The saturation field of the spin-1 Heisenberg bond-alternating chain with single-ion anisotropy

Each cell n ∈ ℤ has spins aₙ and bₙ of length 1 (ħ = 1), and

H = H₀ − h Sᶻ_total, with H₀ = Σₙ [aₙ·bₙ − bₙ·aₙ₊₁ − (aᶻₙ)² − (bᶻₙ)²].

Bracket h_sat, the least h at which the polarized state is a ground state.

Bounds and percentage ranges are rounded outwards (lower ends down, upper ends up). Excesses come from the printed numbers.

The polarized state has ⟨H₀⟩ = 1 − 3 × 1 = −2 per cell. A magnon (one spin lowered by a step) of momentum k costs an eigenvalue of h + T, where the Hermitian matrix T has

T_aa = 1, T_bb = 1, T_ab = 1 − e^(−ik).

With u = cos k, det(h + T) = h² + 2h + 2u − 1. This is (h + 1)² at k = 0 and (h − 1)(h + 3) at k = π. Over all k, the largest root in h occurs at k = π. Below it a magnon lowers the energy, so h_sat ≥ h₁ = 1, where det(h + T) = 2(u + 1).

For each spin let ν = s − Sᶻ and β = S⁺/√(2s). Then, summing the quadratic form over sites, H = const + β†(h + T)β + V, with

V = Σₙ [ν(aₙ)ν(bₙ) − ν(bₙ)ν(aₙ₊₁) + (h − 1) ν(aₙ)(ν(aₙ) − 1)/2 + (h − 1) ν(bₙ)(ν(bₙ) − 1)/2].

At h = 1, with |A|² = A†A, β†(h + T)β = Σₙ [(1/2) |a⁺ₙ + b⁺ₙ|² + (1/2) |b⁺ₙ − a⁺ₙ₊₁|²]. Magnons attract through ν(bₙ)ν(aₙ₊₁), so h₁ might not suffice.

N magnons that change H₀ by E prove h_sat ≥ −E/N. A site named twice is lowered twice. Each row below limits the span from the first magnon to the last, in sites ordered a₁, b₁, a₂, …, which cramps the larger N.

N | greatest span | states | momentum | mean span | h_sat ≥ | above h₁?
2 | 48 | 98 | 0 | 4.3 | 1.0114 | yes
3 | 24 | 648 | π | 5.4 | 1.0204 | yes
4 | 12 | 860 | 0 | 1.2 | 1.1175 | yes
5 | 8 | 756 | π | 5.1 | 1.0605 | yes
6 | 6 | 432 | 0 | 4.6 | 1.0129 | yes

The four magnons favour b₁b₁a₂a₂ (84%), a₁b₁a₂a₂ (4.7%) and b₁b₁a₂b₂ (4.7%), with the rest spread over other configurations.

From above, H is the sum of the translates of

K = a₁·b₁ − b₁·a₂ − (1/2) [(aᶻ₁)² + (aᶻ₂)²] − (bᶻ₁)² − h[(1/2) (aᶻ₁ + aᶻ₂) + bᶻ₁],

whose polarized state lies below all its states with 1, 2, 3 and 4 magnons beyond h ≈ 1.828, 2.2353, 0.938 and 0.813 respectively (no larger number needs more than the highest of these), so h_sat ≤ 2.236. Longer runs of sites, and added terms that cancel between translates, give these upper bounds:

best cluster tried of each length | equal shares | best terms added | excess over 1.1175 | time
a₁b₁a₂ | 2.236 | 1.174 | 5.1% | 0.07 s
b₁…a₃ | 2.237 | 1.146 | 2.6% | 0.1 s
a₁…a₃ | 1.715 | 1.128 | 0.94% | 0.3 s
a₁…b₃ | 1.157 | 1.1270 | 0.85% | 1 s

So 1.1175 ≤ h_sat ≤ 1.1270, which exceeds h₁ by 11.7 to 12.7%. The lower bound comes from the row with N = 4 and greatest span 12, and the upper from the row a₁…b₃, by separate certificates that are not printed.

With coupling g on (aᶻₙ)² + (bᶻₙ)², and 2, 3 and 4 magnons kept within spans of only 32, 16 and 10 sites, which can understate or hide their binding:

g | h₁ | reached at | from 2 to 4 magnons | best upper bound on a₁…b₃
−0.25 | 1.75 | k = π | not needed | 1.7501
−0.5 | 1.5 | k = π | not needed | 1.5001
−1.5 | 0.5 | k = π | 1.0916 (N = 4) | 1.0934